A moment bootstrap for the ionic t–V model on a chain with four-rings, 7-rings and five sites per cell at n = 3/5

Spinless fermions move on an infinite one-dimensional lattice with sites A, B, C, D and E in each cell. Each cell's bonds, with the far end's cell offset in brackets, are of four types:
  α: A–E, D–E, A–E(1), D–E(1)
  β: B–C
  γ: C–E
  δ: B–B(1)
Coordination numbers are 2 for A, C and D, 3 for B, and 5 for E.

  H = Σ_bonds [−t T_ij + V n_i n_j] + Σ_sites ε n_i,

with T_ij = c†_i c_j + h.c. and n_i = c†_i c_i. Here t = 1 and V = −1; ε = −2 on A and D; ε = 2 on B, C and E. There are n = 3/5 fermions per site, or 3 per cell, and e is the ground-state energy per site. Which families of operators raise the lower bound on e most?

Bounds on e are rounded outwards (lower ones down, upper ones up). Gaps and percentages come from the rounded bounds.

For any operators O_a, the matrix ⟨O_a† O_b⟩ is positive semidefinite. The expectation values (moments) of a ground state averaged over the symmetries of H obey this. So the least energy of all symmetric moments that do, and that have the given density, is a lower bound, which a sum of squares certifies. Sites are named by position, so B1 is site B of cell 1. The equations of motion
  [c(A0), H] = −2 c(A0) − [c(E0) + c(E1)] − [n(E0) + n(E1)] c(A0),
  [c(B1), H] = −[c(B0) + c(C1) + c(B2)] + 2 c(B1) − [n(B0) + n(C1) + n(B2)] c(B1),
  [c(C0), H] = −[c(B0) + c(E0)] + 2 c(C0) − [n(B0) + n(E0)] c(C0)
suggest which O to try.

Positive density matrices on single bonds, kept throughout, give e ≥ −1.38859. At that optimum the amplitudes g = ⟨c†_i c_j⟩ around site E have Σg² = 4 × 0.2835² + 0.4018² ≈ 0.483, above Pauli's limit ⟨n⟩(1 − ⟨n⟩) = 0.505 × 0.495 ≈ 0.250. Operators are taken from windows: those of radius 0 to 4, counted in bonds, around the site A0 hold 1, 3, 10, 14 and 22 sites. Taking as O every c_i and c†_i in the largest window gives −1.29732. With windows of radius 0, 1, 2, 3 and 4 this bound is −1.38859, −1.38380, −1.32362, −1.30375 and −1.29732.

Upper bounds come from trial states. Uncorrelated sites, filled at random so as to minimize just the on-site terms, have energy −11/15. A Hartree–Fock state with about equal densities on equivalent sites gives e ≤ −1.28084. Matrix-product states of bond dimension 16 and 40 give e ≤ −1.28197 and −1.28200. A gap is the distance from a lower bound to −1.28200, relative to the energy −11/15 + 1.28200 ≈ 0.54867 gained over the uncorrelated sites.

Each round now tries every remaining family and keeps the best. One-site operators fill the window of radius 4, and the others that of radius 3, which has 17 bonds. Here a pair i, j is a bond; a triple i, j, k is any three connected sites; l is two bonds from i; ñ_i = n_i − ½. Adjoints are included. The 6-site ρ is the density matrix of the sites A0 B0 C0 D0 E0 B1. A ground state also has ⟨[H, O]⟩ = 0, which is tried for number-conserving O of low degree whose equation needs no new moments. Each entry is the rise of the rounded lower bound, in percent of the distance 0.01532 from −1.29732 to the upper bound, and 0 stands for anything under 0.05.
family | new moments at first | round 1 | round 2
{n_i, c†_i c_j} | 152 | 24.2 | 0.5
c_i c_j | 32 | 0 | 0
ñ_i c_j | 217 | 61.2 | kept
ñ_i ñ_j | 32 | 0 | 0
c†_i c_j c_k | 904 | 29.1 | 9.2
ñ_i ñ_j c_k | 1076 | 20.5 | 8.4
ñ_i c_l | 404 | 0 | 8.9
6-site ρ | 257 | 33.4 | 3.7
⟨[H, O]⟩ = 0 | 0 | no equations | 0.5
Once ñ_i c_j is in, the gain from ñ_i c_l grows from 0% to 8.9%. Once ñ_i c_j is in, the gain from ⟨[H, O]⟩ = 0 grows from 0% to 0.5%. Most of what 6-site ρ offered in round 1 is also supplied by ñ_i c_j. Most of what {n_i, c†_i c_j} offered in round 1 is also supplied by ñ_i c_j.

In the ladder each row adds to those above it. The last columns are some uncertified means at one optimum. Sums and limits use their unrounded values.
added | moments | largest matrix | seconds for this solve alone | lower bound | gap | n_i on B | n_i on E | T_ij on α | n_i n_j on α | T_ij on δ | Σg² | Pauli's limit
bonds only | 12 | 2 | <0.1 | −1.38859 | 19% | 0.500 | 0.505 | 0.567 | 0.342 | 1.000 | 0.483 | 0.250
c_i | 50 | 22 | <0.1 | −1.29732 | 2.8% | 0.180 | 0.769 | 0.184 | 0.730 | 0.336 | 0.111 | 0.178
ñ_i c_j | 267 | 56 | 0.1 | −1.28795 | 1.1% | 0.161 | 0.781 | 0.171 | 0.742 | 0.296 | 0.095 | 0.171
c†_i c_j c_k | 1523 | 152 | 6 | −1.28654 | 0.83% | 0.156 | 0.786 | 0.166 | 0.748 | 0.288 | 0.092 | 0.168

From the bound −1.28654 after round 2, leaving out c_i costs 0.01258; ñ_i c_j costs 0.00632; c†_i c_j c_k costs 0.00141.

The gap 0.00454 of the best bound splits among the terms of H by the difference of their uncertified means:
term | coefficient per site | mean in the bound | in the best trial state | part of the gap
n_i on A and D | −0.8 | 0.9581 | 0.9613 | −0.0026
n_i on B | 0.4 | 0.1561 | 0.1366 | −0.0078
n_i on C | 0.4 | 0.1413 | 0.1436 | 0.0009
n_i on E | 0.4 | 0.7864 | 0.7971 | 0.0043
T_ij on α bonds | −0.8 | 0.1658 | 0.1538 | 0.0096
n_i n_j on α bonds | −0.8 | 0.7479 | 0.7612 | −0.0106
T_ij on β bonds | −0.2 | 0.2415 | 0.2380 | 0.0007
n_i n_j on β bonds | −0.2 | 0.0141 | 0.0084 | 0.0011
T_ij on γ bonds | −0.2 | 0.5095 | 0.5248 | −0.0031
n_i n_j on γ bonds | −0.2 | 0.0509 | 0.0487 | 0.0004
T_ij on δ bonds | −0.2 | 0.2884 | 0.2314 | 0.0114
n_i n_j on δ bonds | −0.2 | 0.0088 | 0.0080 | 0.0002

Result: −1.28654 ≤ e ≤ −1.28200, a gap of 0.83%.